Adding strictly correlated electrons to 7 sites of a square lattice

A finite lattice model has any number of electrons, at most one per site. The sites are A (1,0), B (0,1), C (1,1), D (0,2), E (1,2), F (1,3), G (1,4):

    A
  B C
  D E
    F
    G

The Coulomb pair energy 60/r is rounded to w = 60, 42, 30, 27, 20, 19, 15 at squared distances r² = 1, 2, 4, 5, 9, 10, 16. For 0 ≤ x ≤ 0.9 the mean occupations are ρ = A x, B 0.5, C 0.4, D 0.6, E 0.4, F 0.1 + x, G 0.1 + x. A plan is a mixture of configurations (lists of occupied sites) with these means, and V(x) is the least mean repulsion of any plan.

The pair energies are
   B  C  D  E  F  G
A 42 60 27 30 20 15
B    60 60 42 27 19
C       42 60 30 20
D          60 42 27
E             60 30
F                60

Lower bounds. For a potential u on the sites, let c be the least of repulsion minus summed u over the 128 configurations. Averaging over a plan gives V(x) ≥ c + Σ u_i ρ_i(x), a line of slope u_A + u_F + u_G. Each u below is optimal at the stated x, and a configuration that attains c is in brackets.
1. At x = 0, u = (47, 87, 70, 102, 85, 70, 47) has c = 89 − 219 = −130 (ADF) and Σuρ = 178.4 + 164x, so V ≥ 48.4 + 164x.
2. At x = 0.9, u = (122, 148, 152, 156, 162, 167, 124) has c = 339 − 717 = −378 (ABDFG) and Σuρ = 322.3 + 413x, so V ≥ −55.7 + 413x.
3. Lines 1 and 2 cross at x ≈ 0.42, where u = (87, 127, 112, 135, 123, 128, 102) has c = 190 − 451 = −261 (ABDG) and Σuρ = 261.5 + 317x, so V ≥ 0.5 + 317x.
4. Lines 1 and 3 cross at x ≈ 0.31, where u = (86, 126, 111, 126, 113, 88, 63) has c = 190 − 401 = −211 (ABDG) and Σuρ = 243.3 + 237x, so V ≥ 32.3 + 237x.
5. Lines 2 and 3 cross at x ≈ 0.59, where u = (92, 134, 122, 142, 145, 150, 107) has c = 218 − 518 = −300 (ABDF) and Σuρ = 284.7 + 349x, so V ≥ −15.3 + 349x.
6. Lines 1 and 4 cross at x ≈ 0.22, where u = (72, 112, 97, 112, 99, 74, 49) has c = 114 − 283 = −169 (ABE) and Σuρ = 213.9 + 195x, so V ≥ 44.9 + 195x.
7. Lines 3 and 4 cross at x ≈ 0.40, where u = (87, 126, 112, 126, 114, 89, 64) has c = 190 − 403 = −213 (ABDG) and Σuρ = 244.3 + 240x, so V ≥ 31.3 + 240x.
8. Lines 3 and 5 cross at x ≈ 0.49, where u = (87, 131, 116, 139, 127, 132, 106) has c = 190 − 463 = −273 (ABDG) and Σuρ = 269.9 + 325x, so V ≥ −3.1 + 325x.
9. Lines 2 and 5 cross at x ≈ 0.63, where u = (107, 134, 137, 142, 145, 150, 107) has c = 218 − 533 = −315 (ABDF) and Σuρ = 290.7 + 364x, so V ≥ −24.3 + 364x.
10. Lines 1 and 6 cross at x ≈ 0.11, where u = (72, 112, 97, 112, 97, 72, 47) has c = 129 − 296 = −167 (ABD) and Σuρ = 212.7 + 191x, so V ≥ 45.7 + 191x.
11. Lines 5 and 8 cross at x ≈ 0.51, where u = (90, 134, 120, 142, 143, 148, 107) has c = 218 − 514 = −296 (ABDF) and Σuρ = 282.9 + 345x, so V ≥ −13.1 + 345x.
12. Lines 2 and 9 cross at x ≈ 0.64, where u = (121, 148, 151, 156, 159, 164, 121) has c = 339 − 710 = −371 (ABDFG) and Σuρ = 320.1 + 406x, so V ≥ −50.9 + 406x.
13. Lines 2 and 12 cross at x ≈ 0.69, where u = (122, 148, 152, 156, 160, 165, 122) has c = 339 − 713 = −374 (ABDFG) and Σuρ = 321.1 + 409x, so V ≥ −52.9 + 409x.

Upper bounds. At both ends, and wherever the highest line changes, a plan attains it:
x = 0: 0.4 BE + 0.4 CD + 0.1 BDG + 0.1 DF costs 0.4·42 + 0.4·42 + 0.1·106 + 0.1·42 = 48.4.
Lines 1 and 10, x = 2.7/27 = 0.1: 0.4 BE + 0.2 CD + 0.2 CDG + 0.1 ADF + 0.1 BDF costs 0.4·42 + 0.2·42 + 0.2·89 + 0.1·89 + 0.1·129 = 64.8.
Lines 10 and 6, x = 0.8/4 = 0.2: 0.3 BE + 0.3 CDG + 0.1 ABE + 0.1 ADF + 0.1 BDF + 0.1 CDF costs 0.3·42 + 0.3·89 + 0.1·114 + 0.1·89 + 0.1·129 + 0.1·114 = 83.9.
Lines 6 and 4, x = 12.6/42 = 0.3: 0.2 ABE + 0.2 BEG + 0.2 CDF + 0.2 CDG + 0.1 ADF + 0.1 BDF costs 0.2·114 + 0.2·91 + 0.2·114 + 0.2·89 + 0.1·89 + 0.1·129 = 103.4.
Lines 4 and 7, x = 1/3: 1/3 CDF + 4/15 BEG + 2/15 ABE + 0.1 ABDG + 0.1 ADF + 1/15 CDG costs (1/3)·114 + (4/15)·91 + (2/15)·114 + 0.1·190 + 0.1·89 + (1/15)·89 = 111.3.
Lines 7 and 3, x = 30.8/77 = 0.4: 0.4 CDF + 0.2 ABEG + 0.2 BEG + 0.1 ABDG + 0.1 ADF costs 0.4·114 + 0.2·178 + 0.2·91 + 0.1·190 + 0.1·89 = 127.3.
Lines 3 and 8, x = 3.6/8 = 0.45: 0.4 CDF + 0.3 ABEG + 0.1 ADFG + 0.1 BEG + 0.05 ABDG + 0.05 BDF costs 0.4·114 + 0.3·178 + 0.1·191 + 0.1·91 + 0.05·190 + 0.05·129 = 143.15.
Lines 8 and 11, x = 10/20 = 0.5: 0.4 ABEG + 0.4 CDF + 0.1 ADFG + 0.1 BDFG costs 0.4·178 + 0.4·114 + 0.1·191 + 0.1·235 = 159.4.
Lines 11 and 5, x = 2.2/4 = 0.55: 0.35 ABEG + 0.2 CDF + 0.2 CDFG + 0.1 ABDF + 0.1 ADFG + 0.05 BEF costs 0.35·178 + 0.2·114 + 0.2·221 + 0.1·218 + 0.1·191 + 0.05·129 = 176.65.
Lines 5 and 9, x = 9/15 = 0.6: 0.3 ABEG + 0.3 CDFG + 0.1 ABDF + 0.1 ABEF + 0.1 ADFG + 0.1 CDF costs 0.3·178 + 0.3·221 + 0.1·218 + 0.1·221 + 0.1·191 + 0.1·114 = 194.1.
Lines 9 and 12, x = 26.6/42 = 19/30: 11/30 CDFG + 4/15 ABEG + 2/15 ABEF + 0.1 ABDF + 0.1 ADFG + 1/30 ACDF costs (11/30)·221 + (4/15)·178 + (2/15)·221 + 0.1·218 + 0.1·191 + (1/30)·221 = 6187/30.
Lines 12 and 13, x = 2/3: 1/3 CDFG + 7/30 ABEG + 1/6 ABEF + 0.1 ABDFG + 0.1 ADFG + 1/15 ACDF costs (1/3)·221 + (7/30)·178 + (1/6)·221 + 0.1·339 + 0.1·191 + (1/15)·221 = 6593/30.
Lines 13 and 2, x = 2.8/4 = 0.7: 0.3 CDFG + 0.2 ABEF + 0.2 ABEG + 0.1 ABDFG + 0.1 ACDFG + 0.1 ADFG costs 0.3·221 + 0.2·221 + 0.2·178 + 0.1·339 + 0.1·343 + 0.1·191 = 233.4.
x = 0.9: 0.4 ABEFG + 0.3 ACDFG + 0.1 ABDFG + 0.1 ADFG + 0.1 CDFG costs 0.4·345 + 0.3·343 + 0.1·339 + 0.1·191 + 0.1·221 = 316.
Mixing neighbouring plans attains it in between, so V is exact throughout. Its greatest sag below its end-to-end chord is 40.03, and relative to that the largest gap was 40% with 2 lines, 17% with 3, 8.3% with 4 or 5, 1.2% with 6 to 8, 0.87% with 9, 0.79% with 10 or 11 and 0.14% with 12.

At a kink two potentials are optimal, so their difference stops a combination of counts n from fluctuating:
x | slope | in every optimal plan
0.1 | 164 → 191 | 27n(C) + 25n(AB) + 12n(E) + 10n(D) + 2n(F) = 37, and also n(ABC) = 1
0.2 | 191 → 195 | n(EFG) = 1
0.3 | 195 → 237 | n(ABCDEFG) = 3
1/3 | 237 → 240 | n(ACEFG) = 2
0.4 | 240 → 317 | 39n(F) + 38n(G) + 9n(DE) + n(B) = 48, and also n(BF) = 1
0.45 | 317 → 325 | n(BCDEFG) = 3
0.5 | 325 → 345 | 16n(EF) + 4n(C) + 3n(ABD) + n(G) = 23, and also n(CG) = 1
0.55 | 345 → 349 | n(ACEF) = 2
0.6 | 349 → 364 | n(AC) = 1
19/30 | 364 → 406 | n(ABCDEFG) = 4
2/3 | 406 → 409 | n(ACEFG) = 3
0.7 | 409 → 413 | n(EFG) = 2
For any bias b between 240 and 317, V(x) − bx is least at x = 0.4. Of the slope's overall rise of 249, the kinks where the total number is sharp carry 42 at x = 0.3 (three electrons) and 42 at x = 19/30 (four electrons).